Quantum Max Cut on a graph with 6 vertices and 10 edges

On 6 qubits, hᵢⱼ = (1 − SWAPᵢⱼ)/2 projects on a singlet. Bound the top eigenvalue λ of Σ hᵢⱼ over the 10 edges 1–2, 1–3, 2–3, 2–4, 2–5, 3–4, 3–6, 4–5, 4–6, 5–6.

Bounds are rounded outwards (lower ones down, upper ones up). Percentages come from the printed bounds, and the share of λ that the matching achieves is rounded down.

Any state's score bounds λ from below. A maximum cut, {1,2,4,6} | {3,5}, misses 1–2, 2–4, 4–6, and scores 7/2 as a product state. Singlets on the matching 1–3, 2–5, 4–6 leave 1/4 on the other edges, and score 3 + 7/4 = 4.75.

From above, a star of d edges has Σh ≤ (d+1)/2, so the positive parts of 2⟨h⟩ − 1 form a fractional matching. Its dual, yᵢ + yⱼ ≥ 1 with y = 1/2 on every vertex, gives λ ≤ (10 + 3)/2 = 6.5.

Squares of Hermitian operators are nonnegative, and expand by h² = h and {hᵢⱼ, hᵢₖ} = (hᵢⱼ + hᵢₖ − hⱼₖ)/2. Images are under (2 3)(5 6).
  (6 − 3h₁₂ − h₂₃ − 4h₂₄ − 2h₂₅)² = 36 − 16.5h₁₂ − 6.5h₂₃ − 20h₂₄ − 12h₂₅ − 1.5h₁₃ − 6h₁₄ − 3h₁₅ − 2h₃₄ − h₃₅ − 4h₄₅, weight 3, 2 images
  (6 − 3(h₂₅ + h₄₅) − 4h₅₆)² = 36 − 16.5(h₂₅ + h₄₅) − 20h₅₆ − 4.5h₂₄ − 6(h₂₆ + h₄₆), weight 4, 2 images
  (3 − 2(h₁₂ + h₁₃ + h₂₃))² = 9 − 6(h₁₂ + h₁₃ + h₂₃), weight 18
  (3 − 2(h₂₃ + h₂₄ + h₃₄))² = 9 − 6(h₂₃ + h₂₄ + h₃₄), weight 3
  (3 − 2(h₂₄ + h₂₅ + h₄₅))² = 9 − 6(h₂₄ + h₂₅ + h₄₅), weight 10, 2 images
The weighted sum is ≥ 0, with constant 2×3×36 + 2×4×36 + 18×9 + 3×9 + 2×10×9 = 873. Dropping non-edges, each coefficient of −h should reach 162:
  1–2, 1–3: 3×16.5 + 3×1.5 + 18×6 = 162
  2–3: 2×3×6.5 + 18×6 + 3×6 = 165
  2–4, 3–4: 3×20 + 3×2 + 4×4.5 + 3×6 + 10×6 = 162
  2–5, 3–6: 3×12 + 4×16.5 + 10×6 = 162
  4–5, 4–6: 3×4 + 4×16.5 + 4×6 + 10×6 = 162
  5–6: 2×4×20 = 160, short by 2
Since h ≤ 1, λ ≤ (873 + 2)/162 < 5.4013.

Diagonalization certifies 5.20710 ≤ λ ≤ 5.20711. Measured from the lower end, the stars are 25% off and these squares 3.7%. At level k of a hierarchy, a semidefinite program finds the best sum of squares of degree-k polynomials in Paulis or swaps:
  Pauli level 1 (9 moments): λ ≤ 6.5043, 25% off
  swap level 1 (34 moments): λ ≤ 5.2188, 0.22% off
  Pauli level 2 (34 moments): λ ≤ 5.20711, <0.001% off
  swap level 2 (43 moments, 0.1 s): λ ≤ 5.20711, <0.001% off

Uncertified ⟨h⟩ at swap level 1 (in brackets, the top eigenstate), for one edge of each symmetry class: 0.66 (0.68) on 1–2, 0.17 (0.15) on 2–3, 0.65 (0.68) on 2–4, 0.46 (0.43) on 2–5, 0.33 (0.32) on 4–5, 0.84 (0.85) on 5–6. The relaxation puts 4.049 on the 10 pairs within {2…6}, where a total spin ≥ 1/2 allows (5 − 1)(5 + 3)/8 = 4. That constraint alone gives 5.20711, closing over 99% of the gap.

Total spin 3 scores 0. For each lower total spin S, the top eigenvalue, and its bound from swap level 1 with ⟨hS²⟩ = S(S+1)⟨h⟩ imposed:
  S = 2, irrep [5,1], dimension 6 − 1 = 5: x/2 ≈ 2.809, where x² − 9x + 19 = 0; bound 2.810
  S = 1, irrep [4,2], dimension 15 − 6 = 9: 4.581; bound 4.590
  S = 0, irrep [3,3], dimension 20 − 15 = 5: x/2 ≈ 5.207, where x² − 18x + 79 = 0; bound 5.208
Only S = 0 has a bound reaching λ.

By the printed squares alone, the matching achieves 4.75/5.4013 ≥ 87.9% of λ.